Quantum free energy of a quartic–sextic well at T = 1

With ħ and Boltzmann's constant 1, H = p²/2 + V on the whole line, and V = (1/2)x⁶ + 2x⁴. Bound F = −T ln Z, where Z = tr e^(−H/T).

Bounds are rounded outwards (lower ones down, upper ones up), and the gaps between them come from the printed numbers, unless stated otherwise.

Take a Gaussian state centred at 0 with variances 2/9 in x and 3/2 in p. By Wick, ⟨x⁶⟩ = 40/243 and ⟨x⁴⟩ = 4/27, so ⟨H⟩ = 3/4 + 20/243 + 8/27 = 1097/972. The variances' product is (n + ½)² = 1/3, and that Bose occupation n gives the entropy S = (n + 1)ln(n + 1) − n ln n ≈ 0.27824. Any state has ⟨H⟩ − TS ≥ F (Gibbs–Bogoliubov), so F ≤ 0.8504.

Oscillator states |n⟩ of frequency 8/3 have ⟨H⟩ ≈ 0.065918n³ + 0.52075n² + 1.8870n + 0.92704, whose lowest values are 0.927, 3.401, 7.311, 13.055, 21.026. By Peierls's inequality their Boltzmann factors sum to at most Z, so all those with n ≤ 39 together give F ≤ 0.8446.

From below, V = (3/2)x² − 7/27 + P with P = ((1/2)x² + 7/3)(x² − 1/3)² ≥ 0. Dropping P lowers every level, and leaves a harmonic well with floor −7/27 and ω² = 3. The floor plus T ln(2 sinh(ω/2T)), about −0.2593 + 0.6713, gives F ≥ 0.4120.

Golden–Thompson, tr e^(A+B) ≤ tr e^A e^B, puts F above its classical value: Z ≤ √(T/2π) ∫e^(−V/T). The first factor is 0.398942, and interval arithmetic puts the integral at most 1.46844, so F ≥ 0.5347. Keeping ω²x²/2 with the kinetic energy, for ω = 7/3, Mehler's kernel gives Z ≤ √(ω/(2π sinh(ω/T))) ∫exp((κx² − V)/T) with κ = ω²/2 − Tω tanh(ω/2T) ≈ 0.8014. The first factor is 0.26964, and with κ unrounded the integral is at most 1.7813, so F ≥ 0.7333.

Jensen's inequality for paths about their centroid (Feynman–Hibbs) smears V with variance 1/(12T) = 1/12 into (1/2)x⁶ + (21/8)x⁴ + (37/32)x² + 53/1152. The same formula then bounds Z from below, with an integral of at least 1.0855, so F ≤ 0.8369. Binding paths to their centroid with frequency ω = 8/3 (Feynman–Kleinert) cuts the variance to v = (T/ω²)(u coth u − 1) ≈ 0.074877, where u = ω/2T, and adds T ln(sinh u/u) − ω²v/2 ≈ 0.01426. The potential is then about 0.5x⁶ + 2.562x⁴ + 1.025x² + 0.05105. Unrounded, it gives an integral of at least 1.10621, so F ≤ 0.8180.

Another split, picked for its gap in a larger basis, is V = (75/8)x² − 63/8 + P with P = ((1/2)x² + 7/2)(x² − 3/2)². Now keep P, and let Π project on the harmonic well's lowest states. The levels of ΠHΠ bound F from above. Replacing P by the smaller PΠ(ΠPΠ)⁻¹ΠP (Bazley–Fox) bounds it from below, and changes only finitely many harmonic levels, so the rest sum exactly. Gaps are relative to the estimated mean energy above V's minimum, Δ ≈ 1.12.
states | F ≥ | F ≤ | gap/Δ | time
2 | 0.450 | 1.100 | 58% | <0.01 s
4 | 0.8033 | 0.8120 | 0.78% | <0.01 s
6 | 0.8043 | 0.8073 | 0.27% | <0.01 s
8 | 0.80493 | 0.80508 | 0.013% | <0.01 s
12 | 0.8049511 | 0.8049543 | 0.00029% | <0.01 s
16 | 0.8049519 | 0.8049521 | 1.8×10⁻⁵% | <0.01 s
With 8 states the first levels lie in [0.8983, 0.8985], [3.2610, 3.2613], [6.50, 6.52], [10.33, 10.35], [14.56, 14.90]. With the first split, 12 states would leave an unrounded gap of 0.13% of Δ.

These are the bounds on F over a range of temperatures, with each simple method's parameters chosen anew.
T | harmonic: F ≥ | classical: F ≥ | Mehler: F ≥ | 16 states | Gaussian: F ≤ | Peierls: F ≤ | Hibbs: F ≤ | Kleinert: F ≤
4 | −2.867 | −1.908 | −1.806 | [−1.754, −1.753] | −1.498 | −1.609 | −1.749 | −1.751
2 | −0.356 | 0.054 | 0.194 | [0.257, 0.258] | 0.366 | 0.331 | 0.268 | 0.264
1 | 0.412 | 0.534 | 0.733 | [0.804, 0.805] | 0.851 | 0.845 | 0.837 | 0.818
1/2 | 0.590 | 0.522 | 0.802 | [0.893, 0.894] | 0.922 | 0.923 | 1.019 | 0.916
1/4 | 0.608 | 0.389 | 0.774 | [0.898, 0.899] | 0.926 | 0.925 | 1.617 | 0.924